Weighted clusters for a compass–Heisenberg-type model on a six-coordinated hexagonal net, K = (1, 1), J = 0.3

Spins 1/2 with Pauli matrices σ = (X, Y, Z) sit on an infinite six-coordinated hexagonal net. Its 3D cell has six sites (A1 to A6), and A5(0,1,−1) is A5 shifted by (0,1,−1) cells. Each cell's 18 bonds form two symmetry classes:
class 1, K₁ = 1: x-bonds A1–A4, A1–A5(0,1,−1), A2–A3, A2–A4(1,0,0), A3–A6(1,1,0), A5–A6 (making chains)
class 2, K₂ = 1: y-bonds A1–A2(0,1,0), A1–A6(1,1,−1), A2–A6(1,0,0), A3–A4, A3–A5, A4–A5(0,0,−1); z-bonds A1–A2, A1–A6(0,0,−1), A2–A6, A3–A4(1,1,0), A3–A5(0,1,0), A4–A5(−1,0,−1) (making separate nets)
H = Σ K σᵞᵢσᵞⱼ + J Σ σᵢ·σⱼ counts each bond once, with J = 0.3. Here γ is the bond's own axis. Bound the ground-state energy per site, e.

Bounds are rounded outwards (lower ones down, upper ones up). Unless stated otherwise, gaps and percentages come from the printed numbers.

Let k₁, k₂ be the means of ⟨σᵞσᵞ⟩ over each class and c₁, c₂ those of ⟨σ·σ⟩ over each class. Then e = k₁ + 2k₂ + 0.3 c₁ + 0.6 c₂. A symmetry that permutes the bonds' axes permutes X, Y and Z with them, by a rotation that includes time reversal if the permutation is odd. One bond is diagonal in Bell states, with levels −1.9, −0.7, 1.3, 1.3. Term by term, e ≥ −3 × 1.9 = −5.7000.

Any state bounds e from above. These repeat a unit along the given cell vectors, perhaps with commuting or disjoint gates on top, so that interval arithmetic can evaluate them on the infinite lattice.
optimized unit | repeated by | e ≤
twelve unentangled spins | (1,0,0) (0,1,0) (0,0,2) | −1.6 + 10⁻⁶
twelve spins with 36 commuting gates exp(−iθSᶻSᶻ), one a bond, in local axes | (1,0,0) (0,1,0) (0,0,2) | −1.9570
one 14-site and one 10-site cluster | (1,2,0) (1,1,−2) (1,0,0) | −1.8204
one 14-site and one 10-site cluster joined by five 4-site and one 3-site gate | (1,2,0) (1,1,−2) (1,0,0) | −1.9203

For Anderson's cluster bound, spread one cell's total couplings, 6 for k₁, 12 for k₂, 1.8 for c₁ and 3.6 for c₂, over the matching terms in a cluster, to make an operator W. Averaged over its symmetry copies, ⟨W⟩ = 6e in the ground state, so e ≥ λ/6 for its lowest eigenvalue λ. The weights can be tuned, and other terms added with weights that cancel over equivalent places, since neither changes that average. These are five of 46 clusters tried with tuned weights, each the best trade-off of bound and simplicity in its size range, except V, picked as a weaker contrast:
I, a pentagon: A1, A2, A1(0,−1,0), A5(0,0,−1), A4
II, a pentagon with two of its 18 neighbours: A1, A2, A6, A2(−1,0,0), A4, A3, A3(−1,−1,0)
III, a pentagon with four of its 18 neighbours: A1, A2, A6, A2(−1,0,0), A4, A3, A3(−1,−1,0), A5, A5(0,0,−1)
IV, a pentagon with six of its 18 neighbours: A1, A2, A6, A3(−1,−1,0), A4, A3, A2(−1,0,0), A5, A5(0,0,−1), A1(0,−1,0), A4(1,0,0)
V, A1 with its six neighbours and four further sites: A1, A4, A5(0,1,−1), A2(0,1,0), A6(0,0,−1), A2, A6(1,1,−1), A5(0,0,−1), A4(1,1,0), A3, A3(0,0,−1)

The table has certified lower bounds on e, with the number of free weights in brackets. The gap is from a row's best bound to the best trial state's energy, relative to that energy's magnitude, 1.9570.
cluster | sites | bonds by class | equal weights | tuned weights | added pair terms | added four-site terms | gap | seconds
I | 5 | 2+3 | −3.2081 | −3.0884 (6) | −3.0604 (18) | −3.0483 (26) | 56% | 0.1
II | 7 | 4+5 | −3.0012 | −2.7672 (14) | −2.6879 (47) | not run | 37% | 0.3
III | 9 | 5+7 | −2.8598 | −2.6070 (20) | −2.4292 (87) | not run | 24% | 3
IV | 11 | 7+9 | −2.7715 | −2.5050 (28) | −2.3913 (141) | not run | 22% | 28
V | 11 | 6+10 | −2.6960 | −2.5229 (12) | −2.3345 (53) | not run | 19% | 7
On V, tuned weights close 23% of the gap from −2.6960 and added pair terms 25%.

Number the sites of V from 1 to 11. Each row's terms share its weight evenly.
for | terms | equal weight | mean in a ground state of that W | tuned weight
k₁ | 1–2, 1–3 | 2 | −0.335 | 4.5
k₁ | 4–9, 5–8 | 2 | −0.619 | 0.7
k₁ | 6–10, 7–11 | 2 | −0.608 | 0.8
k₂ | 1–4, 1–5 | 2.4 | −0.479 | 4.5
k₂ | 1–6, 1–7 | 2.4 | −0.466 | 4.9
k₂ | 2–8, 3–9 | 2.4 | −0.663 | 0.6
k₂ | 2–10, 3–11 | 2.4 | −0.632 | 1
k₂ | 8–11, 9–10 | 2.4 | −0.360 | 1
c₁ | 1–2, 1–3 | 0.6 | −0.661 | 0.9
c₁ | 4–9, 5–8 | 0.6 | −1.794 | 0.4
c₁ | 6–10, 7–11 | 0.6 | −1.738 | 0.5
c₂ | 1–4, 1–5 | 0.72 | −1.106 | 1.3
c₂ | 1–6, 1–7 | 0.72 | −1.133 | 1.2
c₂ | 2–8, 3–9 | 0.72 | −1.604 | 0.3
c₂ | 2–10, 3–11 | 0.72 | −1.645 | 0.3
c₂ | 8–11, 9–10 | 0.72 | −0.476 | 0.5
Equal weights let c₂ be −1.645 on 2–10 but −0.476 on the equivalent 8–11. Tuning gives these two terms the weights 0.15 and 0.25, and both means become −1.252 in a mixture of the tuned W's lowest states. With these rounded weights, interval Cholesky factorization proves W ≥ −15.1410, so e ≥ −2.5235. The table's −2.5229 comes from a separate certificate, with the weights tuned to seven decimals.

That optimum still tells apart operators that the lattice makes equivalent. Added terms equalize the sets (a), (b) and (c) in turn, each the best of up to four tried, using nine of the 41 further free weights.
set | added terms | mean just before its turn | weight
(a) | Y₂Y₁₁, Z₃Z₁₀ | 0.266 | −1.448
(a) | Y₄Y₇, Z₅Z₆ | 0.646 | 2.404
(a) | Y₈Y₁₀, Z₉Z₁₁ | 0.448 | −0.956
(b) | Y₁Y₁₀, Z₁Z₁₁ | 0.088 | 0.203
(b) | Y₁Y₁₁, Z₁Z₁₀ | 0.019 | −0.142
(b) | Y₂Y₅, Z₃Z₄ | 0.185 | 0.516
(b) | Y₃Y₄, Z₂Z₅ | 0.193 | 0.687
(b) | Y₆Y₈, Z₇Z₉ | −0.192 | −0.658
(b) | Y₇Y₉, Z₆Z₈ | −0.169 | −0.606
(c) | X₁X₁₀, X₁X₁₁ | 0.172 | 0.276
(c) | X₂X₅, X₃X₄ | 0.308 | 0.575
(c) | X₆X₈, X₇X₉ | −0.111 | −0.851
The 16 earlier weights are now 4.958, 0.322, 0.72, 6.124, 6.502, −1.287, 0.695, −0.034, 0.949, 0.413, 0.438, 0.979, 0.901, 0.755, 0.269, 0.696. With this rounding, W ≥ −14.2884, so e ≥ −2.3814, a gain of 0.1421. With unrounded weights, the three steps bring 58%, 25% and 17% of the gain. The table's −2.3345 comes from a separate certificate, with all 53 free weights tuned to seven decimals.

The best lower bound is the table's entry for V with added pair terms, whose certificate isn't printed. So −2.3345 ≤ e ≤ −1.9570, which is 0.3570 to 0.7345 below the unentangled state's −1.6.
uncertified mean | optimum of cluster V | best trial state | difference × coefficient in e
k₁ | −0.3781 | −0.1648 | 0.2133
k₂ | −0.5224 | −0.5203 | 0.0042
c₁ | −0.5384 | −0.1648 | 0.1121
c₂ | −1.2498 | −1.1705 | 0.0476
The last column adds up to 0.3772, which differs from cluster V's gap of 0.3775 owing to rounding.

Retuning cluster IV, without added terms, at other values of J gives these bounds, beside its uncertified means:
J | e ≥ | k₁ | k₂ | c₁ | c₂
−0.3 | −1.7647 | −0.64 | −0.41 | −0.33 | 0.68
−0.1 | −1.5866 | −0.55 | −0.48 | −0.35 | 0.52
0.1 | −1.8306 | −0.42 | −0.55 | −0.66 | −1.24
0.5 | −3.2168 | −0.33 | −0.54 | −0.75 | −1.42
0.7 | −3.9420 | −0.32 | −0.53 | −0.78 | −1.43
1.1 | −5.4095 | −0.32 | −0.52 | −0.81 | −1.44
Used as a trial state at another J, the original ground state has energy e + (c₁ + 2c₂)(J − 0.3), which can't be below that row's bound. Since e ≤ −1.9570, J = 1.1 gives c₁ + 2c₂ ≥ (−5.4095 + 1.9570)/0.8 ≥ −4.316 and J = −0.1 gives c₁ + 2c₂ ≤ (−1.5866 + 1.9570)/(−0.4) ≤ −0.926.